Barta's bound for the Heisenberg model on an 11-site fragment of the honeycomb lattice

For 11 spins 1/2, H = Σ Sᵢ·Sⱼ over 10 bonds: 1–3, 2–3, 2–4, 3–5, 5–6, 6–8, 7–9, 8–10, 9–10, 10–11. Bound the lowest energy E with total Sᶻ = 1/2, and the step from E to the lowest energy with Sᶻ = 3/2.

Bounds are rounded outwards (lower ones down, upper ones up) unless marked “about”. Errors and the step's range come from the printed bounds.

Rotating the sublattice {3,4,6,7,10} by π about z (Marshall) makes every exchange element −1/2, so E ≥ min Hψ/ψ for any ψ > 0 on the 462 configurations with 5 spins down. By Lieb–Mattis the ground state has spin (6 − 5)/2 = 1/2, so E is its energy. If a counts antiparallel bonds, ψ = 1 has Hψ/ψ = 2.5 − a. As a is at most 10 and averages 10×2×5×6/(11×10) = 60/11, −7.5 ≤ E ≤ −2.954.

Take ψ = tᵃ with t = 1.41. Exchanging an antiparallel bond's spins adds −½t^(the change in a) to the diagonal energy. The worst configuration at each a:
a | configurations | down spins of the worst | Hψ/ψ
10 | 1 | {3,4,6,7,10} | −2.5 − ½(2t⁻¹ + 4t⁻² + 4t⁻³) ≥ −4.929
9 | 8 | {2,3,6,7,10} | −2 − ½(t + 1 + 2t⁻¹ + 3t⁻² + 2t⁻³) ≥ −5.026
8 | 32 | {2,3,6,9,10} | −1.5 − ½(2t + 2 + 2t⁻¹ + 2t⁻²) ≥ −5.123
7 | 72 | {2,3,7,8,10} | −1 − ½(t² + 2t + 2 + 2t⁻¹) ≥ −5.114
6 | 109 | {2,3,5,9,10} | −0.5 − ½(2t² + 3t + 1) ≥ −5.104
5 | 122 | {1,4,6,7,8} | −½(t³ + 2t² + 2t) ≥ −4.800
4 | 74 | {2,4,6,7,8} | 0.5 − ½(2t³ + t² + t) ≥ −4.003
3 | 32 | {1,3,5,7,9} | 1 − ½(2t³ + t²) ≥ −2.798
2 | 10 | {1,3,5,6,8} | 1.5 − ½(2t³) ≥ −1.304
1 | 2 | {1…5} | 2 − ½(t²) ≥ 1.005
So E ≥ −5.123. Raising t worsens the row a = 7, and lowering it a = 8. Numerically, those values of a hold 21% and 29% of the true state's weight.

For comparison, H is the sum of the stars of 1, 2 and 3 bonds around {3,4,6,7,10}, with the minima −(1 + 2)/4, −(2 + 2)/4 and −(3 + 2)/4, so E ≥ −2×0.75 − 1 − 2×1.25 = −5.

The eigenvector certifies −4.55197 ≤ E ≤ −4.55196. Barta's and Rayleigh's bounds, each optimized, with parameters counted after symmetry and errors relative to that upper end:
  tᵃ (1 parameter): −5.122 (13%) and −4.216 (7.4%)
  a factor per bond and site (10 parameters): −4.748 (4.3%) and −4.436 (2.5%)
  + pairs at distance 2 (16 parameters): −4.700 (3.3%) and −4.484 (1.5%)
  + all pairs (29 parameters, 0.1 s): −4.610 (1.3%) and −4.5503 (0.036%)
Rayleigh's best t is about 1.728, and at its unrounded value Barta's bound is about −7.3.

With 4 spins down, such functions give [−4.004, −3.889]. So by them alone the step lies between −4.004 + 4.5503 = 0.5463 and −3.889 + 4.61 = 0.721. That sector's eigenvector certifies [−3.90145, −3.90144], and the two eigenvectors narrow the difference to [0.65051, 0.65053].